An electron in a plane with charges 2 and −3 at a separation of 1: a moment bootstrap for the energy, and which identities to add

An electron moves in the xz plane around two fixed point charges on the z axis: A, of charge 2, at z = −0.5, and B, of charge −3, at z = 0.5. Its distances are a from A and b from B. E is the ground-state energy. In atomic units, without the constant Coulomb energy between A and B,
  H = −∇²/2 + V, with V = 3/b − 2/a.
A large variational calculation gives E ≈ −4.97571 (computed), and the continuum starts at 0. The task is to prove a lower bound without a basis set.

The configurations are |a − b| ≤ 1 ≤ a + b. Let c = (a² + b² − 1)/(2ab), the cosine of the angle between the directions to A and B. The lowest state is unique and has no nodes, so it is a function of a and b. With Δ = ∇²,
  |∇a|² = 1, |∇b|² = 1, ∇a·∇b = c, Δa = 1/a, Δb = 1/b.

Let ψ be the lowest state, ⟨X⟩ the mean of X with weight |ψ|², and g = ∇ ln ψ. For any function f, ⟨f(H − E)⟩ = 0, which after integrating by parts reads
  ⟨f|g|²/2 + f(V − E) − Δf/4⟩ = 0.
For any vector field Y, integrating by parts gives
  ⟨Y·g + div Y/2⟩ = 0,
where div(h∇v) = ∇h·∇v + hΔv. Here Y and ∇f must stay bounded near the charges, have no jumps, and grow at most like a power, so that no boundary term is left. The bootstrap keeps a few of these identities, forgets that they come from a wave function, and allows any probability distribution of the configuration and of g that satisfies them. The bound is the lowest energy of any allowed distribution. An identity that this distribution already satisfies can't improve it alone. One that it violates may not either, if other distributions tie with it. To prove a bound, add the identities with multipliers, so that f and Y become sums. Completing the square in g gives
  ⟨f(V − E) − Δf/4 + div Y/2 − |Y|²/(2f)⟩ ≤ 0, provided that f ≥ 0.
So if the function in these brackets is nowhere negative with E₀ in place of E, then (E − E₀)⟨f⟩ ≥ 0, and E ≥ E₀. “Proved” means that this was verified rigorously for all configurations by Bernstein subdivision. Proved bounds are rounded down, and the gaps and their percentages come from the bounds and E as printed. Limits are for ε → 0⁺, and a vanishing probability can still add to a mean that is large there. The distributions are rounded, so they meet even the kept identities only to within about 3% of their terms.

Each round scans a list of 30 simple identities for single additions, taking each f with its matching Y. It also looks for groups, by adding all the identities up to some degree and, if they gain, dropping the least useful in turn. It sets aside additions that gain too little, are numerically doubtful, or would bring more than 6 new identities or 17 in all. Of the rest it keeps the one with the largest estimate of ln(old gap/new gap)/(n + 1), even if another has a better bound. Here n is the number of identities added, and the gap is to the computed E. Any other additions shown are picked afterwards, and only if their bounds are worse and don't nearly tie. The tests on the distributions also come afterwards, and play no part in the choice.

Start with (1), (2) and (3):
  (1) f = 1: ⟨|g|²⟩/2 + 3⟨1/b⟩ − 2⟨1/a⟩ − E = 0.
  (2) Y = ∇a: ⟨∇a·g⟩ + ⟨1/a⟩/2 = 0.
  (3) Y = ∇b: ⟨∇b·g⟩ + ⟨1/b⟩/2 = 0.
With f = 1 and Y = 4.03∇a − 0.4∇b, E ≥ −6.59 is proved, which leaves a gap of 1.6 to the computed E.

Round 1. Some of the candidate identities:
  (4) f = b²: ⟨b²|g|²⟩/2 − 1 − 2⟨b²/a⟩ + 3⟨b⟩ − E⟨b²⟩ = 0.
  (5) Y = b²∇a: ⟨b²∇a·g⟩ + ⟨b²/a⟩/2 + ⟨bc⟩ = 0.
  (6) Y = b²∇b: ⟨b²∇b·g⟩ + 3⟨b⟩/2 = 0.
  (7) f = ab: ⟨ab|g|²⟩/2 − ⟨a/b⟩/4 − ⟨b/a⟩/4 + 3⟨a⟩ − 2⟨b⟩ − ⟨c⟩/2 − E⟨ab⟩ = 0.
  (8) Y = ab∇a: ⟨ab∇a·g⟩ + ⟨b⟩ + ⟨ac⟩/2 = 0.
  (9) Y = ab∇b: ⟨ab∇b·g⟩ + ⟨a⟩ + ⟨bc⟩/2 = 0.
  (10) f = b: ⟨b|g|²⟩/2 − ⟨1/b⟩/4 + 3 − 2⟨b/a⟩ − E⟨b⟩ = 0.
Adding identities to those kept so far would give (computed):
  (4), (5) and (6): E ≥ −5.10
  (7), (8) and (9): E ≥ −5.11
  (10): E ≥ −5.07
Keep (10). With f = 1 + 0.2b and Y = 4.81∇a − 0.108∇b, E ≥ −5.073 is proved, which leaves a gap of 0.097.
The allowed distribution with the lowest energy is about this one (computed), which no wave function has:
  probability 0.76 at a = 0.149, b = 1.068 (on the side of A), with g = −3.96∇a + 0.089∇b
  probability 0.24 at a = 0.084, b = 0.916 (between A and B, on the side of A), with g = −4.07∇a + 0.091∇b

Round 2. Some of the candidate identities, tested on this distribution with E = −5.073:
  (11) Y = b∇b: ⟨b∇b·g⟩ + 1 = 0.
    Here the left side is −0.66 + 1.00 ≈ 0.34.
  (12) Y = a∇b: ⟨a∇b·g⟩ + ⟨a/b⟩/2 + ⟨c⟩/2 = 0.
    Here the left side is −0.135 + 0.064 + 0.074 ≈ 0.003.
  (13) f = a: ⟨a|g|²⟩/2 − ⟨1/a⟩/4 − 2 + 3⟨a/b⟩ − E⟨a⟩ = 0.
    Here the left side is 1.04 − 1.99 − 2.00 + 0.38 + 0.68 ≈ −1.89.
  (14) Y = a∇a: ⟨a∇a·g⟩ + 1 = 0.
    Here the left side is −0.53 + 1.00 ≈ 0.47.
Adding identities to those kept so far would give (computed):
  (11), (12) and (13): E ≥ −5.032
  (11): E ≥ −5.069
  (12), (13) and (14): E ≥ −5.051
  (12): no gain (meaning under about 1% of what is left to gain)
Keep (11), (12) and (13). Leaving one of them out would give, for example (computed):
  (11) and (12) alone: E ≥ −5.065
  (11) and (13) alone: E ≥ −5.048
With f = 1 − 0.024a + 0.13b and Y = 4.508∇a + (−0.183 − 0.3a + 0.08b)∇b, E ≥ −5.033 is proved, which leaves a gap of 0.057.
The allowed distribution with the lowest energy is about this one (computed), which no wave function has:
  probability 0.38 at a = 0.2, b = 1.2 (on the axis, on the side of A), with g = −3.92∇a + 0.13∇b
  probability 0.32 at a = 0.4, b = 1.04 (on the side of A), with g = −4∇a + 0.2∇b
  probability 0.3 at a = 0.16, b = 0.84 (between A and B, on the side of A), with g = −4.08∇a + 0.15∇b
  probability 3.4ε at a = ε, b = 1 + ε (at A), with g = −3.99∇a + 0.091∇b

Round 3. Some of the candidate identities, tested on this distribution with E = −5.033:
  (7) as above.
    Here the left side is 2.05 − 0.06 − 2.02 + 0.76 − 2.08 − 0.09 + 1.33 ≈ −0.11.
  (15) Y = b∇a: ⟨b∇a·g⟩ + ⟨b/a⟩/2 + ⟨c⟩/2 = 0.
    Here the left side is −4.11 + 4.04 + 0.09 ≈ 0.02.
  (14) as above.
    Here the left side is −1.00 + 1.00 ≈ 0.00.
  (4) as above.
    Here the left side is 8.5 − 1.0 − 16.6 + 3.1 + 5.6 ≈ −0.4.
  (16) f = a²: ⟨a²|g|²⟩/2 − 1 + 3⟨a²/b⟩ − 2⟨a⟩ − E⟨a²⟩ = 0.
    Here the left side is 0.58 − 1.00 + 0.21 − 0.50 + 0.37 ≈ −0.34.
  (17) Y = a²∇a: ⟨a²∇a·g⟩ + 3⟨a⟩/2 = 0.
    Here the left side is −0.292 + 0.378 ≈ 0.086.
  (18) Y = a²∇b: ⟨a²∇b·g⟩ + ⟨a²/b⟩/2 + ⟨ac⟩ = 0.
    Here the left side is −0.0744 + 0.0355 + 0.0652 ≈ 0.0263.
Adding identities to those kept so far would give (computed):
  (15): E ≥ −5.029
  (14): no gain
  (4) and (7): E ≥ −5.012
  (16), (17) and (18): E ≥ −5.025
Keep (4) and (7). Leaving one of them out would give, for example (computed):
  (7) alone: no gain
  (4) alone: no gain
With f = 1 − 0.127a + 0.34b + 0.11ab − 0.11b² and Y = 4.9116∇a + (−0.173 − 0.3a + 0.04b)∇b, E ≥ −5.014 is proved, which leaves a gap of 0.038.
The allowed distribution with the lowest energy is left out, because once rounded it would make an addition that gains look useless.

Round 4. Some of the candidate identities:
  (19) f = b³: ⟨b³|g|²⟩/2 − 9⟨b⟩/4 − 2⟨b³/a⟩ + 3⟨b²⟩ − E⟨b³⟩ = 0.
  (20) Y = b³∇b: ⟨b³∇b·g⟩ + 2⟨b²⟩ = 0.
  (21) Y = b³∇a: ⟨b³∇a·g⟩ + ⟨b³/a⟩/2 + 3⟨b²c⟩/2 = 0.
Adding identities to those kept so far would give (computed):
  (6): no gain
  (15): E ≥ −5.012
  (19), (20) and (21): E ≥ −4.987
  (14): E ≥ −5.010
Keep (19), (20) and (21). Leaving one of them out would give, for example (computed):
  (19) and (20) alone: E ≥ −4.989
  (19) and (21) alone: E ≥ −4.988
With f = 1 − 0.0378a + 1.058b + 0.02ab − 0.535b² + 0.08b³ and Y = (6.4932 − 0.09b³)∇a + (−0.1274 − 0.048b − 0.01b³)∇b, E ≥ −4.9878 is proved, which leaves a gap of 0.012.
The allowed distribution with the lowest energy is left out, because once rounded it would make an addition that gains look useless.

Round 5. Adding identities to those kept so far would give (computed):
  (5): E ≥ −4.9842
  (15): E ≥ −4.9854
  (18): no gain
  (17): E ≥ −4.9856
Keep (5). With f = 1 − 0.037a + 1.2927b + 0.02ab − 1.14b² + 0.32b³ and Y = (6.7823 − 1.5b² + 0.6b³)∇a + (−0.1754 − 0.205b + 0.09b³)∇b, E ≥ −4.9845 is proved, which leaves a gap of 0.0088.
The allowed distribution with the lowest energy is about this one (computed), which no wave function has:
  probability 0.5745 at a = 0.193, b = 1.032 (on the side of A), with g = −3.98∇a + 0.2∇b
  probability 0.17 at a = 0.46, b = 1.46 (on the axis, on the side of A), with g = −3.76∇a + 0.13∇b
  probability 0.16 at a = 0.29, b = 0.71 (between A and B, on the side of A), with g = −4.3∇a + 0.2∇b
  probability 0.081 at a = 0.107, b = 1.022 (on the side of A), with g = −3.98∇a + 0.2∇b
  probability 0.01 at a = 0.003, b = 1.003 (on the axis, on the side of A), with g = −3.99∇a + 0.2∇b
  probability 0.004 at a = 2, b = 1 (on the axis, on the side of B), with g = −4.09∇a + 0.2∇b
  probability 0.0005 at a = 1.7, b = 1 (on the side of B), with g = −4.07∇a + 0.2∇b

Round 6. Some of the candidate identities, tested on this distribution with E = −4.9845:
  (14) as above.
    Here the left side is −1.00 + 1.00 ≈ 0.00.
  (8) as above.
    Here the left side is −1.08 + 1.05 + 0.04 ≈ 0.01.
  (16) as above.
    Here the left side is 0.68 − 1.00 + 0.25 − 0.51 + 0.44 ≈ −0.14.
  (17) as above.
    Here the left side is −0.347 + 0.380 ≈ 0.033.
  (15) as above.
    Here the left side is −4.12 + 4.06 + 0.10 ≈ 0.04.
  (18) as above.
    Here the left side is −0.155 + 0.041 + 0.071 ≈ −0.043.
  (9) as above.
    Here the left side is −0.401 + 0.253 + 0.161 ≈ 0.013.
Adding identities to those kept so far would give (computed):
  (8), (14), (16) and (17): E ≥ −4.9797
  (14): no gain
  (15): E ≥ −4.9827
  (18): no gain
  (9): no gain
Keep (8), (14), (16) and (17). Leaving one of them out would give, for example (computed):
  (8), (14) and (16) alone: E ≥ −4.9827
  (8), (14) and (17) alone: E ≥ −4.9828
With f = 1 − 0.1948a + 0.72632b − 0.277a² + 0.3297ab − 0.719b² + 0.2b³ and Y = (5.44676 − 0.9a − 0.9a² + 1.2ab − 0.9b² + 0.35b³)∇a + (−0.20345 − 0.305a − 0.0751b + 0.05b³)∇b, E ≥ −4.9799 is proved, which leaves a gap of 0.0042.

With 17 identities, the gap is 0.26% of the first one, and 0.084% of the binding energy.